Which cubic operators a lower bound can do without: AlGe at 3.80 Å (doublet), in cc-pVDZ

AlGe, with its nuclei 3.80 Å apart along z. We keep 7 electrons in 26 localized ROHF/cc-pVDZ orbitals of the doublet, and freeze 38 core electrons. Filled in Hartree–Fock: 1 = s(Al), 2 = πx(Al–Ge), 3 = s(Ge). Half filled: 4 = py(Ge). Empty: 5 = py(Al), 6 = pz(Al), 7 = πx*(Al–Ge), 8 = pz(Ge). Outer (empty, and beyond the valence shells): 9–17 = s, px, py, pz, dxy, dyz, dz², dxz, dx²−y² on Al; 18–26 = s, px, py, pz, dxy, dyz, dz², dxz, dx²−y² on Ge.

H is the Hamiltonian in these orbitals, defined by its integrals rounded to doubles, and E₀ is its lowest doublet energy, in this finite basis and not the continuum. Energies are in millihartree, measured from the Hartree–Fock energy, rounded to −2317.08905 hartree. Hartree–Fock means the solution that our iterations reach, which need not be the lowest. Bounds are proved, rounding errors included, and other numbers are only computed. The bounds are rounded outwards, and the windows between them come from the printed numbers. A solve can stop short of its optimum, usually by under 0.1 millihartree, so two solves of the same program can differ slightly.

A lower bound L comes from a semidefinite program that writes H − L as a sum of squares, plus terms that vanish at this electron number and spin. The P, Q and G conditions supply the squares O†O in which O is a sum of terms a_p a_q (P), of terms a†_p a†_q (Q), or of terms a†_p a_q and a constant (G). The T2′ condition supplies (C + u)†(C + u) + (C + v)(C + v)†, whose three-body parts cancel. Here C is a sum of cubic terms a†_p a_q a_r, and u and v are sums of single annihilators. We take the state with S_z = S, and use the terms of T2′ that change S_z by ½. The dual program minimizes the energy over one- and two-electron density matrices that give the vanishing terms a zero mean and no allowed square a negative one. No real state need have these relaxed density matrices. A square's mean is a quadratic form in its coefficients, so each condition says that this form's matrix has no negative eigenvalue. To write it, we normal-order the terms with respect to Hartree–Fock, and count distinct products of spin-orbital operators as orthonormal.

An upper bound comes from a trial state, for which we try two or more choices of orbitals and starting point, suggested by a rough solve with T2′, and keep the most promising. Apart from the bound, we compute the state's second-order perturbation correction, from a random sample of its terms if there are too many to sum.

A selected-CI trial state of about 2 million determinants in localized orbitals gives E₀ ≤ −198.3, and second-order perturbation theory would lower its energy by less than 0.01. P, Q and G give E₀ ≥ −236.5, so the window between the bounds is 38.2 wide.

The whole T2′ matrix has rows for 26³ = 17576 index triples pqr. It gives E₀ ≥ −201.8, a window of 3.5. We now shrink it. Each round tries removing each of several sets of triples, solves again, and keeps the removal that loses least per triple. We stop after 11 rounds, or sooner if we have lost 40% of the whole matrix's gain or have fewer than four candidates.

The sets are built from these groups of orbitals. A group's change in occupation is the sum of |occupation − Hartree–Fock occupation| over its orbitals.
group | orbitals | change in occupation in the trial state
s(Al) | 1 | 0.114
πx(Al–Ge) | 2, 7 | 1.525
s(Ge) | 3 | 0.073
py(Ge) | 4 | 0.925
empty(Al) | 5, 6 | 0.919
pz(Ge) | 8 | 1.046
outer(Al) | 9–17 | 0.057
outer(Ge) | 18–26 | 0.067

Two measures of a set come from the present certificate, before any new solve. Its weight is its share of the squared coefficients of all the cubic terms. Its deletion cost is the mean that the squares would have at the relaxed density matrices, where they now vanish, if we just deleted those terms.

We consider the sets of triples with at least k indices in a union of up to k groups, for k = 1, 2 or 3. A round's candidates are those that hold between 5% and 60% of the remaining triples, counting as one any that would remove the same triples. We measure them all, or a random 50 if there are more. If there are more than eight, we try the five with the lowest ratio of deletion cost to (triples removed)^1.5, and three others at random.

Round 1, with 17576 triples. We try 8 of the 70 candidates.
set | triples | weight | deletion cost
(a) at least two indices in outer(Al) | 4860 | 38% | 11.5
(b) all three indices in s(Al) ∪ πx(Al–Ge) ∪ outer(Al) | 1728 | 24% | 21.4
(c) all three indices in s(Al) ∪ outer(Al) ∪ outer(Ge) | 6859 | 25% | 13.5
(d) all three indices in πx(Al–Ge) ∪ outer(Al) ∪ outer(Ge) | 8000 | 34% | 17.8
(e) all three indices in s(Ge) ∪ pz(Ge) ∪ outer(Al) | 1331 | 12% | 20.6
(f) all three indices in s(Ge) ∪ pz(Ge) ∪ outer(Ge) | 1331 | 14% | 24.3
(g) all three indices in s(Ge) ∪ outer(Al) ∪ outer(Ge) | 6859 | 23% | 10.1
(h) all three indices in py(Ge) ∪ outer(Al) ∪ outer(Ge) | 6859 | 26% | 10.9
Losses (here and below, from the unrounded bounds), smallest first: (a) 1.8, (h) 2.0, (c) 2.9, (d) 3.1, (e) 3.8, (b) 6.0, (g) 6.1, (f) 9.4.
We remove (h), which leaves E₀ ≥ −203.8, a window of 5.5.

Round 2, with 10717 triples. We try 8 of the 62 candidates.
set | triples | weight | deletion cost
(a) at least one index in s(Ge) | 1951 | 19% | 37.4
(b) at least two indices in outer(Ge) | 1701 | 28% | 5.9
(c) at least two indices in s(Al) ∪ outer(Al) | 2641 | 41% | 20.0
(d) at least two indices in s(Ge) ∪ outer(Al) | 2641 | 37% | 14.6
(e) at least two indices in s(Ge) ∪ outer(Ge) | 2641 | 31% | 17.2
(f) all three indices in empty(Al) ∪ outer(Al) | 602 | 20% | 14.1
(g) all three indices in s(Al) ∪ πx(Al–Ge) ∪ outer(Al) | 999 | 19% | 15.2
(h) all three indices in πx(Al–Ge) ∪ outer(Al) ∪ outer(Ge) | 2168 | 15% | 7.0
Losses, smallest first: (f) 1.8, (h) 2.5, (b) 2.9, (g) 5.8, (c) 6.2, (d) 7.2, (e) 11.6, (a) 18.5.
We remove (h), which leaves E₀ ≥ −206.3, a window of 8.0.

Round 3, with 8549 triples. We try 8 of the 48 candidates.
set | triples | weight | deletion cost
(a) at least two indices in outer(Al) | 1215 | 28% | 4.0
(b) at least two indices in πx(Al–Ge) ∪ outer(Al) | 1935 | 37% | 29.7
(c) at least two indices in s(Ge) ∪ outer(Al) | 2155 | 31% | 11.3
(d) at least two indices in empty(Al) ∪ outer(Al) | 3131 | 42% | 39.0
(e) at least two indices in outer(Al) ∪ outer(Ge) | 4860 | 67% | 9.4
(f) all three indices in s(Al) ∪ outer(Al) ∪ outer(Ge) | 1027 | 10% | 4.1
(g) all three indices in empty(Al) ∪ pz(Ge) ∪ outer(Ge) | 999 | 17% | 17.5
(h) all three indices in empty(Al) ∪ outer(Al) ∪ outer(Ge) | 2168 | 25% | 12.7
Losses, smallest first: (a) 1.2, (h) 2.6, (f) 2.8, (g) 6.1, (c) 7.1, (e) 7.3, (d) 10.0, (b) 13.6.
We remove (a), which leaves E₀ ≥ −207.5, a window of 9.2.

Round 4, with 7334 triples. We try 8 of the 47 candidates.
set | triples | weight | deletion cost
(a) at least one index in empty(Al) | 3266 | 31% | 35.0
(b) at least one index in outer(Al) | 4023 | 10% | 10.8
(c) at least two indices in s(Al) ∪ empty(Al) | 648 | 7.2% | 31.6
(d) at least two indices in πx(Al–Ge) ∪ s(Ge) | 424 | 12% | 89.8
(e) at least two indices in py(Ge) ∪ outer(Al) | 399 | 5.3% | 37.1
(f) at least two indices in empty(Al) ∪ outer(Ge) | 3131 | 67% | 32.8
(g) at least two indices in outer(Al) ∪ outer(Ge) | 3645 | 64% | 12.5
(h) all three indices in empty(Al) ∪ outer(Al) ∪ outer(Ge) | 1682 | 17% | 6.5
Losses, smallest first: (h) 2.5, (g) 6.1, (e) 6.4, (b) 9.6, (c) 11.2, (f) 12.7, (a) 16.4, (d) 16.6.
We remove (h), which leaves E₀ ≥ −210.0, a window of 11.7.

Round 5, with 5652 triples. We try 8 of the 48 candidates.
set | triples | weight | deletion cost
(a) at least one index in pz(Ge) | 1708 | 38% | 69.5
(b) at least one index in outer(Al) | 2943 | 7.5% | 9.0
(c) at least two indices in s(Al) ∪ outer(Ge) | 1669 | 64% | 17.7
(d) at least two indices in πx(Al–Ge) ∪ empty(Al) | 672 | 12% | 59.2
(e) at least two indices in s(Ge) ∪ empty(Al) | 424 | 8.0% | 27.8
(f) at least two indices in outer(Al) ∪ outer(Ge) | 2187 | 64% | 10.7
(g) all three indices in s(Al) ∪ outer(Al) ∪ outer(Ge) | 784 | 16% | 5.5
(h) all three indices in s(Ge) ∪ outer(Al) ∪ outer(Ge) | 784 | 28% | 6.1
Losses, smallest first: (g) 3.2, (f) 5.5, (h) 7.2, (b) 7.8, (c) 8.8, (e) 10.3, (d) 13.5, (a) 18.6.
We remove (f), which leaves E₀ ≥ −215.5, a window of 17.2.

Round 6, with 3465 triples. We try 8 of the 37 candidates.
set | triples | weight | deletion cost
(a) at least one index in πx(Al–Ge) | 1584 | 42% | 32.6
(b) at least one index in empty(Al) | 1584 | 41% | 28.3
(c) at least one index in outer(Al) | 1485 | 20% | 8.6
(d) at least one index in outer(Ge) | 1485 | 24% | 17.3
(e) at least two indices in πx(Al–Ge) ∪ empty(Al) | 672 | 37% | 28.9
(f) at least two indices in s(Ge) ∪ outer(Al) | 454 | 6.9% | 6.2
(g) all three indices in πx(Al–Ge) ∪ empty(Al) ∪ outer(Al) | 264 | 11% | 3.7
(h) all three indices in πx(Al–Ge) ∪ empty(Al) ∪ outer(Ge) | 264 | 2.7% | 2.7
Losses, smallest first: (h) 1.3, (g) 2.1, (f) 5.7, (c) 6.8, (e) 10.8, (b) 12.1, (d) 12.8, (a) 16.6.
We remove (c), which leaves E₀ ≥ −222.3, a window of 24.0.

Of the 34.7 that the whole matrix gains over P, Q and G, 61% of the triples keep 94% and 11% of the triples keep 41%.